Cluster expansion of a lattice gas on the breathing kagome lattice: how to share the energy among clusters

The infinite breathing kagome lattice has sites (0,0), (2,0), (0,2), repeated with periods (5,0) and (0,5), with metric R² = x² + xy + y². Each site has an occupation n = 0 or 1, and H = Σ V nᵢnⱼ + Σ W nᵢnⱼnₖ + Σ Y nᵢnⱼnₖnₗ − Σ μ nᵢ, counting each pair once, with couplings labelled by symmetry class. W acts on every image of the equilateral triangle (0,0), (2,0), (0,2) (1/3 per site). Y acts on every image of the 4-site cluster (−3,0), (0,0), (2,0), (0,2) (2 per site).

class | R² | example | pairs per site
1 | 4 | (0,0) to (2,0) | 1
2 | 9 | (−3,0) to (0,0) | 1

Bound the ground-state energy per site, E₀, for (V₁, V₂, W, Y, μ) = (−3, 1, 2, 1, 3), (5, 3, 2, −1, 10) and (8, −4, 1, −2, 1).

With spatial averages θ = ⟨n⟩, P = ⟨nᵢnⱼ⟩, T = ⟨nᵢnⱼnₖ⟩ and U = ⟨nᵢnⱼnₖnₗ⟩, the energy per site is E = V₁P₁ + V₂P₂ + (1/3)WT + 2YU − μθ. If a cluster's energy ε averages to E over its symmetry images, then E₀ ≥ min ε. Equal shares divide each coefficient by the number of such terms in the cluster. Optimized shares, from a linear program, move weight between terms that are congruent under the lattice's symmetries. Consistent marginals also allow differences of congruent products that are not in H, which average to zero too. Every bound is checked exactly on all states. The clusters need not be nested, and a site's letter also stands for its value.

sites | cluster | terms in θ, P₁, P₂, T, U | states up to symmetry
5 | a (0,−3), b (−3,0), c (0,0), d (2,0), e (0,2) | 5, 3, 3, 1, 2 | 20
7 | a (0,−3), b (−5,0), c (−3,0), d (0,0), e (2,0), f (−5,2), g (0,2) | 7, 6, 3, 2, 4 | 72
9 | a (0,0), b (2,0), c (5,0), d (7,0), e (0,2), f (5,2), g (0,5), k (2,5), l (0,7) | 9, 9, 3, 3, 6 | 104
12 | a (5,−3), b (0,0), c (2,0), d (5,0), e (7,0), f (0,2), g (5,2), k (−3,5), l (0,5), m (2,5), o (5,5), p (0,7) | 12, 9, 9, 3, 12 | 752

The 5-site cluster can be checked by hand. The table below lists its states up to symmetry, with their sums of the terms in θ, P₁, P₂, T, U, and their energies.
For (−3, 1, 2, 1, 3), equal shares for (θ, P₁, P₂, T, U) are (−3/5, −1, 1/3, 2/3, 1), which gives ε₁ ≥ −62/15. Adding (3/5)(d + e) − (3/5)(a + b) − (2/15)de + (1/15)(cd + ce) − (2/15)(ac + bc) + (4/15)ab, which averages to 0, gives ε₁′ ≥ −44/15.
For (5, 3, 2, −1, 10), equal shares are (−2, 5/3, 1, 2/3, −1), which gives ε₂ ≥ −16/3. Adding (1/3)(d + e) − (2/3)c − (1/3)(ac + bc) + (2/3)ab, which averages to 0, gives ε₂′ ≥ −4.
For (8, −4, 1, −2, 1), equal shares are (−1/5, 8/3, −4/3, 1/3, −2), which gives ε₃ ≥ −23/5. Adding −(22/15)(d + e) + (22/15)(a + b), which averages to 0, gives ε₃′ ≥ −5/3.

abcde | sums of its terms | 15ε₁ | 15ε₁′ | 3ε₂ | 3ε₂′ | 15ε₃ | 15ε₃′
00000 | 0, 0, 0, 0, 0 | 0 | 0 | 0 | 0 | 0 | 0
00001 | 1, 0, 0, 0, 0 | −9 | 0 | −6 | −5 | −3 | −25
00011 | 2, 1, 0, 0, 0 | −33 | −17 | −7 | −5 | 34 | −10
00100 | 1, 0, 0, 0, 0 | −9 | −9 | −6 | −8 | −3 | −3
00101 | 2, 1, 0, 0, 0 | −33 | −23 | −7 | −8 | 34 | 12
00111 | 3, 3, 0, 1, 0 | −62 | −44 | −1 | −1 | 116 | 72
01000 | 1, 0, 0, 0, 0 | −9 | −18 | −6 | −6 | −3 | 19
01001 | 2, 0, 0, 0, 0 | −18 | −18 | −12 | −11 | −6 | −6
01010 | 2, 0, 0, 0, 0 | −18 | −18 | −12 | −11 | −6 | −6
01011 | 3, 1, 0, 0, 0 | −42 | −35 | −13 | −11 | 31 | 9
01100 | 2, 0, 1, 0, 0 | −13 | −24 | −9 | −12 | −26 | −4
01101 | 3, 1, 1, 0, 0 | −37 | −38 | −10 | −12 | 11 | 11
01110 | 3, 1, 1, 0, 0 | −37 | −38 | −10 | −12 | 11 | 11
01111 | 4, 3, 1, 1, 1 | −51 | −44 | −7 | −8 | 63 | 41
11000 | 2, 0, 1, 0, 0 | −13 | −27 | −9 | −7 | −26 | 18
11001 | 3, 0, 1, 0, 0 | −22 | −27 | −15 | −12 | −29 | −7
11011 | 4, 1, 1, 0, 0 | −46 | −44 | −16 | −12 | 8 | 8
11100 | 3, 0, 3, 0, 0 | −12 | −30 | −9 | −11 | −69 | −25
11101 | 4, 1, 3, 0, 0 | −36 | −44 | −10 | −11 | −32 | −10
11111 | 5, 3, 3, 1, 2 | −35 | −35 | −10 | −10 | −10 | −10

For (−3, 1, 2, 1, 3), take vacancies only where 3x + y ≡ 1, 2 mod 15 (9-site cell). Its moments (θ, P₁, P₂, T, U) are (7/9, 5/9, 5/9, 1/3, 1/6), so E₀ ≤ −26/9. The table gives a lowest state of each cluster under equal shares, and its lower bounds. Gaps, in brackets, are relative to the ordering energy (a uniformly random configuration’s energy minus this one’s), −43/24 + 26/9 = 79/72. Consistent marginals gain nothing over optimized shares on these clusters.

sites | lowest state | equal | optimized
5 | 00111 | −62/15 (113%) | −44/15 (4.1%)
7 | 0101111 | −80/21 (84%) | −44/15 (4.1%)
9 | 101111101 | −31/9 (51%) | −37/12 (18%)
12 | 011111101101 | −13/4 (33%) | −44/15 (4.1%)

So −44/15 ≤ E₀ ≤ −26/9. On 5 sites equal shares pick 00111, which, averaged over the cluster's symmetries, gives ⟨a⟩ = 0 but ⟨d⟩ = 1, although these are congruent.

For (5, 3, 2, −1, 10), take vacancies only where x ≡ 2 mod 5 (3-site cell). Its moments are (2/3, 1/3, 1/3, 0, 0), so E₀ ≤ −4. Gaps, in brackets, are relative to the ordering energy, −73/24 + 4 = 23/24. Consistent marginals gain nothing over optimized shares on these clusters.

sites | lowest state | equal | optimized
5 | 11011 | −16/3 (139%) | −4
7 | 1100111 | −115/21 (154%) | −4
9 | 101110011 | −5 (104%) | −25/6 (17%)
12 | 110010010011 | −5 (104%) | −4

So E₀ = −4. On 5 sites equal shares pick 11011, which gives ⟨ab⟩ = 1 but ⟨ac⟩ = 0.

For (8, −4, 1, −2, 1), take particles only where x − y ≡ 0 mod 3 (9-site cell). Its moments are (1/3, 0, 1/3, 0, 0), so E₀ ≤ −5/3. Gaps, in brackets, are relative to the ordering energy, 7/24 + 5/3 = 47/24. Consistent marginals gain nothing over optimized shares on these clusters.

sites | lowest state | equal | optimized
5 | 11100 | −23/5 (150%) | −5/3
7 | 1011000 | −31/7 (141%) | −5/3
9 | 000011110 | −20/9 (28%) | −5/3
12 | 100001111110 | −85/36 (35%) | −5/3

So E₀ = −5/3.

The linear programs for the two largest clusters took 0.06 s on 9 sites and 0.3 s on 12 sites.